Stark shift of ClSeBr at 100 kV/cm

Treat ClSeBr as a rigid rotor with principal axes a, b and c, ignoring nuclear spin. Its calculated dipole (B3LYP/def2-TZVPPD) is 0.05 D along the a axis and 0.92 D along the b axis. With no angular momentum about the field, a state is a function of the field's direction n = (x, y, z) in the frame (a, b, c). In GHz, with its rounded rotational constants, a coupling of 0.5034 per D·kV/cm and L = −i n×∇ on the unit sphere,

H = 6.15 L_x² + 1.48 L_y² + 1.19 L_z² − 2.5x − 46.3y.

Bound its lowest eigenvalue E, and how well 100 kV/cm orients the dipole. All claims are about this model, not about experiment.

Bounds, including derived ones and any figure marked "at least", are rounded outwards (lower ones down, upper ones up), and the field term's minimum is rounded down. Gaps and percentages come from the printed bounds.

The field term alone gives E ≥ −46.3675. To use the kinetic energy, take Barta's bound E ≥ min Hψ/ψ with ψ = exp(k·n). The linear part of this local energy is (2.67k_x − 2.5)x + (7.34k_y − 46.3)y, when k_z = 0, and the rest is −6.15(n×k)_x² − 1.48(n×k)_y² − 1.19(n×k)_z². Cancelling the linear part, with k ≈ (0.936, 6.31, 0), proves E ≥ −247, worse than before. The better choice k = (0, 1.8, 0) has

Hψ/ψ ≈ −2.5x − 33.088y − 3.856x² − 19.926z².

Add 19.93(x² + y² + z² − 1), which is zero, and complete the squares:

16.07(x − 0.07776)² + 19.93(y − 0.8301)² + 0.004z² − 33.76.

Done in exact fractions, this gives E ≥ −33.77.

From above, k = (0.2, 2.5, 0) has |⟨n⟩| = coth 2|k| − 1/(2|k|) = 0.800725, with |k| = 2.50799, and energy (0.800725/2.50799)(1.335·0.2² + 3.67·2.5² − 2.5·0.2 − 46.3·2.5). Hence E ≤ −29.77.

For a convergent ladder, keep the spherical harmonics up to J, and within the rest replace the field term by its minimum, about −46.3675. That lowers H and leaves only shell J + 1 coupled; higher shells lie above 1.19(J + 2)(J + 3) − 46.3675. At J = 0 the coupled levels solve E = −2.5²/[3(−43.70 − E)] − 46.3²/[3(−39.03 − E)], the rest of shell 1 lies at −38.74, and the bound is the least of all these.

J | lower | Ritz (upper) | gap/|E| | time
0 | −53 | 0 | 174% | 5 ms
1 | −46 | −23 | 75% | 5 ms
2 | −38.4 | −29.0 | 31% | 6 ms
3 | −31.9 | −30.2 | 5.6% | 8 ms
4 | −30.535 | −30.450 | 0.28% | 9 ms
5 | −30.4813 | −30.4765 | 0.016% | 10 ms
6 | −30.47886 | −30.47865 | 0.00069% | 10 ms
7 | −30.478772 | −30.478765 | 2.3×10⁻⁵% | 10 ms
8 | −30.478770 | −30.478769 | 3.3×10⁻⁶% | 20 ms

So the exponentials miss E by 11% from below and 2.3% from above, and the ladder passes them at J = 3 and J = 3. Second-order perturbation theory, −(2.5²/2.67 + 46.3²/7.34)/3 = −98.1, is too low by at least 67. Harmonic libration about the field, with quanta 10.50 and 23.85, gives half their sum less 46.3675, or −29.19, too high by at least 1.2. Taken alone, the dipole along a gives [−0.66367, −0.66366] and the dipole along b gives [−30.410, −30.409]; their sum is too low by at least 0.59.

E is concave in the field, and its slope against the relative field is −√(2.5² + 46.3²)⟨cos⟩, for the angle between dipole and field. At 99 and 101 kV/cm it is at least −30.10171 and −30.85628, against at most −30.47876 midway. So (−30.10171 + 30.47876)/0.01 ≤ √(2.5² + 46.3²)⟨cos⟩ ≤ (−30.47876 + 30.85628)/0.01, and for ClSeBr ⟨cos⟩ lies in [0.8131, 0.8142]. The last Ritz state has ⟨n⟩ = (0.055, 0.812, 0), uncertified, for a dipole along (0.054, 0.999, 0). The next eigenvalue of this H, 2.67 above E without a field, lies in [−20.45814, −20.45813] by the last row's matrices, which is 10.0206 to 10.0207 above it.

Gaps and ratios use the printed bounds unless stated. Intermediate decimals and uncertified values are each rounded from full precision. The comparisons with E use the table's best bounds, which are tighter than the worked exponentials'.